Proving Temple's hypothesis for ¹A₁, ³A₁ and ³B₂ in LiH₂³⁺ (isosceles triangle with apex angle 30°, R = 1.25 bohr)

Two electrons move in the continuum around fixed nuclei: H(1) and H(2) are each a distance R from Li, at an angle of 30°, where R = 1.25. In atomic units Ĥ = h₁ + h₂ + 1/r₁₂, with h = −∇²/2 − 1/r_H(1) − 3/r_Li − 1/r_H(2). Energies omit the nuclear repulsion, 1/0.647 + 2·3/1.25 ≈ 6.35. The point group is C2v, with H(1) at (0, 0.32, −0.72), Li at (0, 0, 0.48) and H(2) at (0, −0.32, −0.72). In each of the sectors ¹A₁ (totally symmetric), ³A₁ and ³B₂ (transforming like y), the levels are E₀ ≤ E₁ ≤ …, with each multiplet counted once. How much repulsion must a bound on E₁ keep for Temple's inequality to bound E₀?

Bounds are rounded outwards (lower ones and ρ down, upper ones up). Gaps and widths come from the printed numbers, and the gaps are rounded up.

For a normalized ψ of K symmetrized correlated Gaussians, λ = ⟨Ĥ⟩ is an upper bound and r = (Ĥ − λ)ψ is the residual. If λ < ρ ≤ E₁, then (Ĥ − E₀)(Ĥ − ρ) ≥ 0, which gives Temple's E₀ ≥ λ − ‖r‖²/(ρ − λ). Even with half its kinetic energy, h is certified to stay above −11.1. So with T the electrons' kinetic energy and any s > 0, Ĥ + c ≥ (T + s)/2 for c = 22.2 + s/2. Dividing the product by Ĥ + c discounts the residual's short wavelengths, and gives the weighted bound E₀ ≥ λ − μ(ρ + c)/(ρ − λ) for a certified μ ≥ 2⟨r|(T + s)⁻¹|r⟩. Both norms are rounded up far enough to cover the rounding of λ.

The states of h below −0.59 are counted by the eigenvalues above 1 of its Birman–Schwinger kernel. Expanding that in 1950 Sturmians, with a bound on the rest, shows that eigenvalue number 31 is at most 0.958, so there are only 30: 13×a₁ + 7×b₂ + 7×b₁ + 3×a₂. Gaussian orbitals |i⟩ approximate those, and 4×a₁ + 2×b₂ + 2×b₁ + a₂ more, marked °, allow for correlation. Bounds on their residuals prove h ≥ Σ eᵢ|i⟩⟨i| − 0.59(1 − P), where P projects on all 39. These are the main ones used below, with their radius about the centre of charge, their mean inverse distance from each kind of centre (which shows where they sit) and their e:

orbital | √⟨r²⟩ | ⟨1/r_H(1)⟩ | ⟨1/r_Li⟩ | e
1a₁ | 0.713 | 0.87 | 2.93 | −6.158
2a₁ | 1.09 | 1.57 | 1.05 | −3.610
1b₂ | 1.40 | 0.83 | 0.87 | −2.491
3a₁ | 2.0 | 0.51 | 0.84 | −2.046
4a₁ | 2.1 | 0.70 | 0.67 | −1.560
2b₂ | 2.1 | 0.63 | 0.60 | −1.470
5a₁ | 2.6 | 0.58 | 0.51 | −1.452
3b₂ | 3.1 | 0.42 | 0.44 | −1.193
7a₁ | 3.8 | 0.30 | 0.41 | −1.033
4b₂ | 4.3 | 0.34 | 0.33 | −0.812
5b₂ | 3.8 | 0.33 | 0.33 | −0.800
13a₁ | 6.4 | 0.20 | 0.25 | −0.623
14a₁° | 2.1 | 1.11 | 1.42 | −0.287
8b₂° | 2.2 | 1.30 | 0.98 | −0.221
16a₁° | 2.2 | 1.00 | 1.28 | −0.118
17a₁° | 2.4 | 0.63 | 2.42 | 0.186

Without repulsion a configuration has its bare energy, the sum of its e. A state with an electron outside P is only known to lie above −6.158 − 0.59 = −6.748, a ceiling on every bound from these orbitals. Bazley's projection restores part of the repulsion: by Cauchy–Schwarz, 1/r₁₂ is at least the operator that is (Q r₁₂ Q)⁻¹ on a set Q of configurations and 0 elsewhere, so that replacement lowers every level. A bound is set either by an eigenvalue of the matrix inside Q or by something left outside. Q starts from the lowest two configurations. Each later step adds the lowest one outside if that holds the bound down, and otherwise the one that gains most at that step. The first few give a certificate: with their bare energies D on a diagonal and a rounded matrix M ≥ Q r₁₂ Q, completing squares in D + M⁻¹ − x leaves as many negative ones as there are eigenvalues below x. That is done with the exact M⁻¹ and shown rounded, without terms under 0.0005, and rounding M and x can leave it a little below the table's row for the same configurations. The conclusions use each table's last row, and not these short certificates. Each table also shows how far below λ the two bounds on E₀ fall with that ρ, rounded up.

¹A₁ has 17·18/2 (a₁⊗a₁) + 9·10/2 (b₂⊗b₂) + 9·10/2 (b₁⊗b₁) + 4·5/2 (a₂⊗a₂) = 253 configurations. With K = 256 (81 s), λ = −10.65297699, ‖r‖² = 0.278, s = 5, c = 24.7 and μ = 1.08×10⁻⁶.

added to Q | its bare energy | ρ set by | ρ | ρ − λ | Temple gap | weighted gap
nothing |  | 1a₁ 2a₁ | −9.768 | 0.88497699 | 0.315 | 0.00001823
(1a₁)² | −6.158 − 6.158 = −12.316 | 1a₁ 2a₁ | −9.768 | 0.88497699 | 0.315 | 0.00001823
1a₁ 2a₁ | −6.158 − 3.610 = −9.768 | Q's matrix | −8.931 | 1.72197699 | 0.162 | 0.00000990
1a₁ 4a₁ | −6.158 − 1.560 = −7.718 | Q's matrix | −8.910 | 1.74297699 | 0.160 | 0.00000979
1a₁ 16a₁° | −6.158 − 0.118 = −6.276 | Q's matrix | −8.897 | 1.75597699 | 0.159 | 0.00000972
1a₁ 5a₁ | −6.158 − 1.452 = −7.610 | Q's matrix | −8.886 | 1.76697699 | 0.158 | 0.00000967
1a₁ 14a₁° | −6.158 − 0.287 = −6.445 | Q's matrix | −8.876 | 1.77697699 | 0.157 | 0.00000962
all 253 |  | Q's matrix | −8.799 | 1.85397699 | 0.150 | 0.00000927

Dropping the repulsion already gives ρ > λ. For the first three, with x = −8.911:

rows of M | rows of M⁻¹, to four decimals | diagonal of D + M⁻¹ − x
0.752  −0.180  −0.035 | 1.3819  0.2078  0.0505 | −2.0231
−0.180  1.265  −0.279 | 0.2078  0.8455  0.1154 | −0.0115
−0.035  −0.279  2.107 | 0.0505  0.1154  0.4907 | 1.6837

The quadratic form is about −2.023(v₁ − 0.103v₂ − 0.025v₃)² + 1.685(v₃ + 0.072v₂)² + 0.0012v₂². Outside Q nothing is below 1a₁ 3a₁ at −8.204, so E₁ ≥ −8.911, against the table's −8.910.

³A₁ has 17·16/2 (a₁⊗a₁) + 9·8/2 (b₂⊗b₂) + 9·8/2 (b₁⊗b₁) + 4·3/2 (a₂⊗a₂) = 214 configurations. With K = 256 (83 s), λ = −8.9929227, ‖r‖² = 0.232, s = 5, c = 24.7 and μ = 1.93×10⁻⁶.

added to Q | its bare energy | ρ set by | ρ | ρ − λ | Temple gap | weighted gap
nothing |  | 1a₁ 3a₁ | −8.204 | 0.7889227 | 0.295 | 0.0000404
1a₁ 2a₁ | −6.158 − 3.610 = −9.768 | 1a₁ 3a₁ | −8.204 | 0.7889227 | 0.295 | 0.0000404
1a₁ 3a₁ | −6.158 − 2.046 = −8.204 | 1a₁ 4a₁ | −7.718 | 1.2749227 | 0.182 | 0.0000258
1a₁ 4a₁ | −6.158 − 1.560 = −7.718 | Q's matrix | −7.645 | 1.3479227 | 0.173 | 0.0000245
1a₁ 7a₁ | −6.158 − 1.033 = −7.191 | Q's matrix | −7.632 | 1.3609227 | 0.171 | 0.0000243
1a₁ 17a₁° | −6.158 + 0.186 = −5.972 | Q's matrix | −7.622 | 1.3709227 | 0.170 | 0.0000241
1a₁ 13a₁ | −6.158 − 0.623 = −6.781 | Q's matrix | −7.614 | 1.3789227 | 0.169 | 0.0000240
all 214 |  | Q's matrix | −7.596 | 1.3969227 | 0.167 | 0.0000237

Dropping the repulsion already gives ρ > λ. For the first three, with x = −7.646:

rows of M | rows of M⁻¹, to four decimals | diagonal of D + M⁻¹ − x
1.438  −0.084  −0.219 | 0.7084  0.0329  0.0725 | −1.4136
−0.084  1.795  0.007 | 0.0329  0.5586  0.0015 | 0.0006
−0.219  0.007  2.136 | 0.0725  0.0015  0.4756 | 0.4036

The quadratic form is about −1.414(v₁ − 0.023v₂ − 0.051v₃)² + 0.407(v₃ + 0.008v₂)² + 0.0014v₂². Outside Q nothing is below 1a₁ 5a₁ at −7.610, so E₁ ≥ −7.646, against the table's −7.645.

³B₂ has 17·9 (a₁⊗b₂) + 9·4 (b₁⊗a₂) = 189 configurations. With K = 256 (71 s), λ = −7.910923, ‖r‖² = 0.253, s = 5, c = 24.7 and μ = 1.09×10⁻⁵.

added to Q | its bare energy | ρ set by | ρ | ρ − λ | Temple gap | weighted gap
nothing |  | 1a₁ 2b₂ | −7.628 | 0.282923 | 0.895 | 0.000658
1a₁ 1b₂ | −6.158 − 2.491 = −8.649 | 1a₁ 2b₂ | −7.628 | 0.282923 | 0.895 | 0.000658
1a₁ 2b₂ | −6.158 − 1.470 = −7.628 | 1a₁ 3b₂ | −7.351 | 0.559923 | 0.452 | 0.000338
1a₁ 3b₂ | −6.158 − 1.193 = −7.351 | Q's matrix | −7.144 | 0.766923 | 0.330 | 0.000250
1a₁ 4b₂ | −6.158 − 0.812 = −6.970 | Q's matrix | −7.137 | 0.773923 | 0.327 | 0.000248
1a₁ 8b₂° | −6.158 − 0.221 = −6.379 | Q's matrix | −7.128 | 0.782923 | 0.324 | 0.000245
1a₁ 5b₂ | −6.158 − 0.800 = −6.958 | Q's matrix | −7.125 | 0.785923 | 0.322 | 0.000244
all 189 |  | Q's matrix | −7.117 | 0.793923 | 0.319 | 0.000242

Dropping the repulsion already gives ρ > λ. For the first three, with x = −7.145:

rows of M | rows of M⁻¹, to four decimals | diagonal of D + M⁻¹ − x
1.513  −0.151  −0.368 | 0.6855  0.0459  0.0822 | −0.8185
−0.151  2.093  0.090 | 0.0459  0.4815  −0.0088 | −0.0015
−0.368  0.090  3.017 | 0.0822  −0.0088  0.3417 | 0.1357

The quadratic form is about −0.818(v₁ − 0.056v₂ − 0.100v₃)² + 0.144(v₃ − 0.029v₂)² + 0.0009v₂². Outside Q nothing is below 1a₁ 4b₂ at −6.970, so E₁ ≥ −7.145, against the table's −7.144.

Below, E₀ is enclosed by λ and the smallest gap. Separate Ritz calculations bound E₁ from above. The width of E₀'s enclosure is given relative to the ionization energy (the ion's ground energy, from a separate trial function, less this level's upper bound: −6.156 + 10.652 = 4.496 for ¹A₁, −6.156 + 8.992 = 2.836 for ³A₁, −6.156 + 7.910 = 1.754 for ³B₂).

sector | leading configurations of E₀ → E₁ (uncertified) | E₀ | width | E₁ | E₁ − E₀
¹A₁ | (1a₁)² (95%) → 1a₁ 2a₁ (94%) | [−10.65298626, −10.65297699] | 0.00021% | [−8.799, −8.725] | [1.853, 1.928]
³A₁ | 1a₁ 2a₁ (99%) → 1a₁ 3a₁ (95%) | [−8.9929464, −8.9929227] | 0.00084% | [−7.596, −7.582] | [1.396, 1.411]
³B₂ | 1a₁ 1b₂ (97%) → 1a₁ 2b₂ (91%) | [−7.911165, −7.910923] | 0.014% | [−7.117, −7.093] | [0.793, 0.819]

The second Ritz value of ψ's Gaussians, −7.578 in ³A₁ and −7.085 in ³B₂, is above E₁ and would be a false ρ. The lowest triplet is ³A₁, as the same methods give ³B₂ ≥ −7.911165, ³B₁ ≥ −7.838 and ³A₂ ≥ −7.004.